Frustrated O(3) quantum rotors on the hyperkagome lattice

Each site of the infinite hyperkagome lattice (corner-sharing triangles in three dimensions) has a unit vector n with 3 components, whose squared angular momentum L² has levels l(l + 1). A site has 4 neighbours.
H = ½ Σ L_i² + 2 Σ_⟨ij⟩ n_i·n_j.
Bound the ground-state energy per site, e.

Bounds are rounded outwards (lower ones down, upper ones up). Gaps come from the printed bounds.

Write the coupling as −4n·γn, where the matrix γ has −1/4 on bonds. Since (Σ n)² ≥ 0 on each triangle, −1 ≤ γ ≤ 1/2, and dropping L² gives e ≥ −2. Next give each bond the share |γ_ij| of its ends' kinetic energy. Its ground state is rotation invariant, and there it is |γ_ij| times the pendulum L² − 8 cos θ, with cos θ = −n_i·n_j, which is tridiagonal on the zonal harmonics C_l, since cos θ C_l = ((l + 1)C_(l+1) + l C_(l−1))/(2l + 1). Its off-diagonal entries are negative, so putting any positive numbers in place of the C_l bounds it by the least ratio of a row's value to its C_l. Successive ratios C_l/C_(l−1) = 0.565, 0.338, 0.219, 0.178, 1, 1, … give at least −4.524. The shares add up to ½ per site, so e ≥ −2.262.

Completing a square gives L_i² ≥ div F_i − F_i² for any tangent field F_i. For a matrix B = b(γ), let F_i be the part of (Bn)_i tangent to the sphere, and s = n_i·(Bn)_i. Then L_i² ≥ 2(B_ii − s) + s² − (Bn)_i², and s² − 2s ≥ −1. What is left of H is a quadratic form in unit vectors, which its extreme eigenvalue bounds, so
e ≥ tr b − 1/2 − ½ max(b² + 8γ),
with the trace taken per site and the maximum over −1 ≤ γ ≤ 1/2. Closed walks give tr γ² = 4/4² = 1/4, tr γ³ = −4/4³ = −1/16, tr γ⁴ = 28/4⁴, tr γ⁵ = −60/4⁵ and tr γ⁶ = 260/4⁶, while tr γ = 0.
b = 1.67 − 1.87γ has tr b = 1.67 and b² + 8γ = 2.7889 + 1.7542γ + 3.4969γ² ≤ 4.541, so e ≥ −1.101.
b = 1.97 − 2.29γ − 0.9γ² has tr b = 1.745 and b² + 8γ = 3.8809 − 1.0226γ + 1.6981γ² + 4.122γ³ + 0.81γ⁴ ≤ 4.36, so e ≥ −0.935.
b = 2.05 − 2.14γ − 1.36γ² − 0.67γ³ has tr b ≈ 1.75188 and b² + 8γ = 4.2025 − 0.774γ − 0.9964γ² + 3.0738γ³ + 4.7172γ⁴ + 1.8224γ⁵ + 0.4489γ⁶ ≤ 4.31, so e ≥ −0.904.
The spherical model's b = √(4.243 − 8γ) has tr b ≥ 1.7491 by Gauss quadrature, so e ≥ −0.873.

From above, independent rotors with |ψ|² = exp(κ cos θ), about axes that sum to zero on each triangle, have ⟨cos θ⟩ = m(κ) = coth κ − 1/κ and energy ¼κm − 2m². At κ = 3.3, m = 0.6997 and e ≤ −0.401. Let |ψ|² be the distribution of the directions of Gaussian vectors, each component with covariance R = (4 + 0.54 − 8γ)^(−1/2). Their correlation ρ ≤ −0.2589 across bonds gives ⟨n_i·n_j⟩ = (8/(3π))ρ ₂F₁(½, ½; 5/2; ρ²) ≤ −0.2212. The kinetic energy is ⅛ of the Fisher information under rotations, which forgetting the lengths can't raise. So it is at most ¾(R_ii (R⁻¹)_ii − 1) ≤ 0.3208, and e ≤ 0.3208 − 4 × 0.2212 ≤ −0.564.

The table collects the lower bounds, by the degree of b. Gaps to −0.564 are relative to the best trial state's |e|, 0.564.
method | e ≥ | gap | seconds
single bonds | −2.262 | 301% | –
degree 1 | −1.101 | 95% | 0.007
degree 2 | −0.935 | 66% | 0.008
degree 3 | −0.904 | 60% | 0.01
degree 5 | −0.879 | 56% | 0.02
degree 8 | −0.873 | 55% | 0.07
square root | −0.873 | 55% | 0.1
So −0.873 ≤ e ≤ −0.564. Second-order perturbation theory gives −(2 × 4)/6 ≈ −1.333, below the proved floor.

With the coupling scaled, and the better lower bound's gap relative to the size of the upper bound:
factor | e ≥ (bonds) | e ≥ (square root) | e ≤ | state | gap
1/8 | −0.0790 | −0.0275 | −0.0139 | Gaussian | 98%
1/4 | −0.279 | −0.097 | −0.051 | Gaussian | 90%
1/2 | −0.855 | −0.307 | −0.179 | Gaussian | 72%
2 | −5.44 | −2.25 | −1.57 | Gaussian | 43%
4 | −12.26 | −5.36 | −4.38 | product | 22%
16 | −56.28 | −26.29 | −24.37 | product | 7.9%